Nucleation of superconductivity at a surface in a stepped magnetic field

The linearized Ginzburg–Landau operator H = −∂²/∂x² + (−i∂/∂y − A(x))² + V(x) acts in the continuum half-plane, with ∂ψ/∂x = ½ψ at x = 0. The field B = A′ is 0 for 0 < x < 0.5 and 1 for x > 0.5, and A(0) = 0. V is −0.5 for 0 < x < 0.5, and otherwise 0. Enclose E, the bottom of the spectrum.

Bounds are rounded outwards (lower ones down, upper ones up), and the least values of G and the parabolas' minima are rounded down. Gaps come from the printed numbers.

Here A = 0 and x − 0.5 in turn. For ψ = e^(iky)f(x), the potential for f is (A − k)² + V, with lowest level E(k).

From above, take f = 6 + x − x² on 0 < x < 3, and 0 elsewhere.
x | ∫f² | ∫f′² | ∫Af² | ∫A²f²
0 to 0.5 | 1141/60 | 1/6 | 0 | 0
0.5 to 3 | 625/12 | 125/6 | 15625/384 | 15625/336
The best k is ⟨A⟩ ≈ 0.5723, with energy 0.2954 + 0.6541 − 0.3275 + 0.1194 (the last from V and the boundary), so E ≤ 0.742.

At k = 0.5, for any continuous F, expanding ∫(f′ + Ff)² ≥ 0 bounds E(k) by the least of G = F′ − F² + (A − 0.5)² + V.
x | F | G | least
0 to 0.25 | −0.5 + 1.08x | 0.58 + 1.08x − 1.1664x² | 0.580
0.25 to 0.5 | −0.45 + 0.88x | 0.4275 + 0.792x − 0.7744x² | 0.577
0.5 to 0.75 | −0.27 + 0.52x | 1.4471 − 1.7192x + 0.7296x² | 0.568
0.75 to 1 | −0.36 + 0.64x | 1.5104 − 1.5392x + 0.5904x² | 0.561
1 to 1.25 | −0.44 + 0.72x | 1.5264 − 1.3664x + 0.4816x² | 0.570
1.25 to 1.5 | −0.49 + 0.76x | 1.5199 − 1.2552x + 0.4224x² | 0.587
1.5 to 1.75 | −0.49 + 0.76x | 1.5199 − 1.2552x + 0.4224x² | 0.587
1.75 to 2 | −0.42 + 0.72x | 1.5436 − 1.3952x + 0.4816x² | 0.576
above 2 | −0.78 + 0.9x | 1.2916 − 0.596x + 0.19x² | 0.859
The boundary term has the right sign, as F(0) = −0.5 ≥ −0.5, so E(0.5) ≥ 0.561, against an uncertified estimate of 0.646.

Outside −2.5 ≤ k ≤ 2.5, |A − k| ≥ 2.5 for 0 ≤ x ≤ 0.5. Any zero of A − k then has 2.5 magnetic lengths of uniform field on each side. Cut out with Neumann ends, that oscillator starts above 0.98|B|, and the potential is higher everywhere else, so E(k) ≥ 0.98. In between, E(k) − k² is a minimum of functions linear in k, so it's concave and lies above its chords. Fine step potentials bound E(k) at each node:
k | E(k) ≥ | parabola below E back to the last node (rounded) | its minimum
−2.5 | 8.000 | – | –
0.3 | 0.662 | k² − 0.4207k + 0.6982 | 0.653 at 0.21
0.46 | 0.645 | k² − 0.8663k + 0.8319 | 0.644 at 0.43
0.6 | 0.655 | k² − 0.9886k + 0.8881 | 0.643 at 0.49
1 | 0.771 | k² − 1.3100k + 1.0810 | 0.651 at 0.66
1.7 | 0.967 | k² − 2.4200k + 2.1910 | 0.726 at 1.21
2.5 | 0.999 | k² − 4.1600k + 5.1490 | 0.822 at 2.08
The weakest stretch, 0.46 to 0.6, gives E ≥ 0.643.

Finite elements at k = 0.464 give E ≤ 0.645520. Adding nodes where the bound is weakest, with each E(k) bounded to five places:
nodes | weakest k | lower | gap/max abs(B) | seconds
2 | 0.70 | −2.3 | 2.9 | 0.4
4 | 1.67 | 0.31 | 0.34 | 0.8
7 | 0.49 | 0.6443 | 0.0012 | 1
10 | 0.46 | 0.645474 | 4.6e-5 | 2
With 10 nodes, the parabolas stay above the unrounded upper bound outside [0.43, 0.49], so any minimizing k lies there.

At k = 0.464, ⟨x⟩ ≈ 0.89, ⟨(A − k)²⟩ ≈ 0.259 and E″ ≈ 1.2, and the regions hold 0.3011 and 0.6989 of the state (uncertified). The band dips at least 0.354 below the bulk Landau level 1.